Relaxation rate of a kinetically constrained three-state chain

In equilibrium the sites of an infinite chain independently hold 0, 1 or 2, with probabilities 1/4, 1/2 and 1/4. Site i is redrawn at rate 1 in the surroundings 0·0, 0·1, 1·1, 1·2, 2·0, 2·1, 2·2 (the dot is site i), and is frozen otherwise. Bound the generator's gap Δ.

All bounds are rounded outwards (lower ones down, upper ones up). The percentage width comes from the printed bounds, as does the percentage after “at least”, which is rounded down.

Minus the generator is H = Σhᵢ, where hᵢ = g(1 − average over site i), and the rate g depends on the context, which is written with a dot for that site. A site with 1 on its right is always mobile, so that string can spread to free any site, and only constants are invariant.

On 2 free sites (in parentheses) between fixed ones, the slowest blocks of H are
0(00,01,02,10,11,20,21,22)0 (and 1 more with this spectrum): [[6,−2,−1,−2,0,−1,0,0], [−1,5,−1,0,−2,0,−1,0], [−1,−2,3,0,0,0,0,0], [−1,0,0,2,0,−1,0,0], [0,−1,0,0,2,0,−1,0], [−1,0,0,−2,0,6,−2,−1], [0,−1,0,0,−2,−1,5,−1], [0,0,0,0,0,−1,−2,3]]/4, characteristic polynomial x(2x − 1)(2x − 3)(x − 2)(8x² − 16x + 7)(2x² − 4x + 1), eigenvalues 0, (2 − √2)/2, 1/2, (4 − √2)/4, (4 + √2)/4, …
2(00,01,02,10,11,12,20,21,22)0: [[6,−2,−1,−2,0,0,−1,0,0], [−1,5,−1,0,−2,0,0,−1,0], [−1,−2,6,0,0,−2,0,0,−1], [−1,0,0,2,0,0,−1,0,0], [0,−1,0,0,2,0,0,−1,0], [0,0,−1,0,0,2,0,0,−1], [−1,0,0,−2,0,0,6,−2,−1], [0,−1,0,0,−2,0,−1,5,−1], [0,0,−1,0,0,−2,−1,−2,6]]/4, characteristic polynomial x(x − 1)²(x − 2)²(2x² − 4x + 1)², eigenvalues 0, (2 − √2)/2 (×2), 1 (×2), (2 + √2)/2 (×2), 2 (×2)

Upper bounds. A test function Σₓe^(ikx)uₓ gives Δ ≤ f/S, its Dirichlet form over its variance, per site. Below, [w] is 1 where the string w occurs and 0 elsewhere. For u = [10] at k = π, f sums probability × rate × |change|² over one direction of each move that contributes: 0(1→0)0 1/32 × 1/4 × 1; 0(2→1)0 1/64 × 1/2 × 1; 1(1→0)1 1/8 × 1/4 × 1; 1(1→0)2 1/16 × 1/4 × 1; 1(2→0)1 1/16 × 1/4 × 1; 1(2→0)2 1/32 × 1/4 × 1; 2(1→0)0 1/32 × 1/4 × 1; 2(2→1)0 1/64 × 1/2 × 1. S is the Fourier sum of the covariances at all distances. The best few distinct bounds from each length of string, with k the best multiple of π/2 or π/3 for each u:
u | mean | covariance at distance 0, 1, … | k | S | f | Δ ≤
[0] | 1/4 | 3/16 | 0 | 3/16 | 39/256 | 13/16
[00] | 1/16 | 15/256, 3/256 | 0 | 21/256 | 21/256 | 1
[10] | 1/8 | 7/64, −1/64 | π | 9/64 | 13/128 | 13/18
[002] | 1/64 | 63/4096, −1/4096, −1/4096 | π | 63/4096 | 29/2048 | 58/63
[100] | 1/32 | 31/1024, −1/1024, −1/1024 | π | 31/1024 | 3/128 | 24/31
Optimizing u on 1, 2, 3, 4, 5 sites (2, 6, 18, 54, 162 parameters, 0.09 s) gives Δ ≤ 13/16, 0.648, 0.458, 0.410, 0.395 at k = 0, π, π, π, π.

Lower bounds. Let εₘ be the least nonzero level of m consecutive terms with the worst fixed boundary. Terms more than 1 apart commute, so their products are ≥ 0, and ‖h‖ ≤ 1. Squaring the block and adding its translates, as Knabe did, then gives Δ ≥ (mεₘ − 1)/(m − 1), which no length below makes positive. More flexibly, a semidefinite program makes Σᵢⱼhᵢhⱼ/(m − |i − j|) − γΣhᵢ/m + Y⊗1 − 1⊗Y ≥ 0 on the block, where Y acts on the excited states of m − 1 terms, within each class of strings that they connect. Over all translates Y cancels and only distant products are missing, so H² ≥ γH and Δ ≥ γ.
m | largest matrix | εₘ ≥ | that boundary | unknowns in Y | γ | seconds
2 | 9 | 0.2928 | 0…0 | 21 | fails (≈ −0.19) | 0.02
3 | 27 | 0.1323 | 0…0 | 292 | 0.0280 | 0.09
4 | 81 | 0.1223 | 1…2 | 3108 | 0.294 | 6
5 | 243 | 0.1158 | 1…2 | – | not run | 0.2

What mattered at m = 3. Each version of that inequality is limited by a worst block state (uncertified), whose products at distance 0, 1, … add up to about the best γ, in units of its energy. With Y = 0 it has 22, 51, 27% of its energy on successive terms (averaged over degenerate states), whereas Y forces equal shares.
version | % of its energy in the leading contexts | products by distance | γ
Y = 0 | 0·0: 33, 2·0: 33, 0·1: 12, 1·1: 11, the rest: 11 | 1.000, −1.308, 0.028 | none
no products beyond distance 1 | 2·0: 36, 0·0: 32, 0·1: 12, 1·2: 8, the rest: 12 | 1.000, −1.075 | none
full | 2·0: 30, 0·1: 29, 0·0: 26, 1·1: 6, the rest: 9 | 1.0000, −1.0123, 0.0404 | 0.0280

So 0.294 ≤ Δ ≤ 0.395, a width of 26% of the upper bound. The level ε₅ ≤ 0.1159, with 15, 41, 33, 9, 2% of its energy on successive terms, lies at least 60% below Δ: the ends put it inside the bulk gap.